Boundary terms in a cluster bound for the infinite-U Hubbard model on a chain with triangles, four-rings and four sites per cell at n = 7/8

Spin-½ electrons move on an infinite one-dimensional lattice with sites A, B, C and D in each cell, and the operators c are projected so that no site is doubly occupied. Each cell's bonds, with the far end's cell offset in brackets, are of four types:
  α: A–B
  β: A–C, A–D, B–C, B–D
  γ: C–D
  δ: A–A(1), B–B(1)
Coordination numbers are 5 for A and B, and 3 for C and D.

  H = −Σ_bonds t T_ij,

with T_ij = Σ_σ (c†_iσ c_jσ + h.c.) and n_i = n_i↑ + n_i↓. Here t = −1. There are n = 7/8 electrons per site, or 7/2 per cell, and e is the ground-state energy per site.

Take the cluster A0 B0 C0 D0 A1, with sites numbered 1 to 5 in that order. Sites are named by position, so B1 is site B of cell 1. Which equalities between the means of equivalent operators raise its lower bound on e most, starting from equal weights?

Bounds are rounded outwards (lower ones down, upper ones up). Gaps and percentages come from the printed numbers.

Averaging a ground state over the lattice's symmetries keeps its energy and gives equivalent terms equal means. The equivalent sites are A ~ B and C ~ D. So if a cluster operator h has the same total coefficient, for each type of term, as one cell of H − μ Σ n_i, then 4e − 3.5μ = ⟨h⟩, which is at least the lowest level λ of h over all sectors of particle number and Sᶻ. Each bound has its own best μ, and a cluster's means refer to a mixture of the lowest states of h with the right density. The cluster has the bonds α 12, β 13 14 23 24, γ 34, δ 15. Equal weights give
  h = (T_12 + T_13 + T_14 + T_23 + T_24 + T_34) + 2 T_15 − μ[(2/3)(n_1 + n_2 + n_5) + (n_3 + n_4)],
and e ≥ −0.5568 at μ ≈ 4.45. The largest sector has 30 states. Some of the means that should agree are (uncertified)
  T_13 −0.279, T_23 −0.184;
  n_1 0.710, n_2 0.873, n_5 0.868.

Upper bounds come from trial states. Uncorrelated sites, filled at random, have energy 0. A Fermi sea with one fixed spin direction on each site (a net spin of 0.44 per site) gives e ≤ −0.4695. Matrix-product states of bond dimension 16 and 40 give e ≤ −0.4694 and −0.4695, the last with Sᶻ = 7/4 per cell. A gap is the distance from a lower bound to −0.4695, relative to the energy 0.4695 gained over the uncorrelated sites.

If operators F and G are equivalent in the lattice, a multiple of F − G may be added to h, and the best one forces ⟨F⟩ = ⟨G⟩. Below, operators are averaged over the permutations generated by (3 4). We write S_i for the spin at i. For the five types of operator whose means disagree most, among simple ones on up to three orbitals, imposing just the most violated relation gives
  n_2 − n_1, with mean 0.163: e ≥ −0.5421;
  n_2 n_3 − n_1 n_3, with mean 0.163: e ≥ −0.5421;
  n_2 n_3 n_4 − n_1 n_3 n_4, with mean 0.164: e ≥ −0.5421;
  n_1 T_23 − n_2 T_13, with mean 0.095: e ≥ −0.5421;
  T_23 − T_13, with mean 0.095: e ≥ −0.5421.
Each step below makes such trials and keeps the best, reoptimizing all coefficients. An arrow is a translation, and ~ another symmetry.
step | F | G | their sites | ⟨F⟩, ⟨G⟩ before | both after | lower bound | its rise as a share of the starting gap
1 | n_2 | n_1 | B0 ~ A0 | 0.873, 0.710 | 0.789 | −0.5421 | 17%
2 | n_5 | n_1 | A1 → A0 | 0.899, 0.789 | 0.819 | −0.5296 | 14%
3 | n_1 S_2·S_3 | n_2 S_1·S_3 | A0 B0 C0 ~ B0 A0 C0 | 0.047, −0.014 | 0.017 | −0.5296 | 0%

Step 3 brings in operators that h did not contain. Rounded to three decimals, which removes step 3, the final certificate, at μ = 4.236, adds to h
  0.588(n_2 − n_1) + 0.824(n_5 − n_1).
With 0, 1, 2, … electrons the lowest levels are about 0.00, −5.99, −11.23, −15.35, −16.944, −16.944. The proved minimum gives e ≥ [−16.9441 + 4.236 × 3.5]/4 ≥ −0.5296.

Optimizing the weights of H's terms imposes 3 relations and gives −0.5296. Whole families, with S_ij = ½ c†_i σ c_j + h.c. (σ being the Pauli matrices), add next to nothing to that. The trials were of n_i n_j, S_i·S_j, n_k T_ij, S_k·S_ij, n_k n_i n_j and n_k S_i·S_j, alone and in combination.

The gap 0.0601 of the best bound splits among the terms of H by the difference of their uncertified means:
term | coefficient per site | mean in the bound | in the best trial state | part of the gap
T_ij on α bonds | 0.25 | −0.3618 | −0.3238 | 0.010
T_ij on β bonds | 1 | −0.2236 | −0.2363 | −0.013
T_ij on γ bonds | 0.25 | −0.1382 | −0.1762 | −0.010
T_ij on δ bonds | 0.5 | −0.3618 | −0.2166 | 0.073

Result: −0.5296 ≤ e ≤ −0.4695, a gap of 13%. The lower bound comes from step 3, as worked above.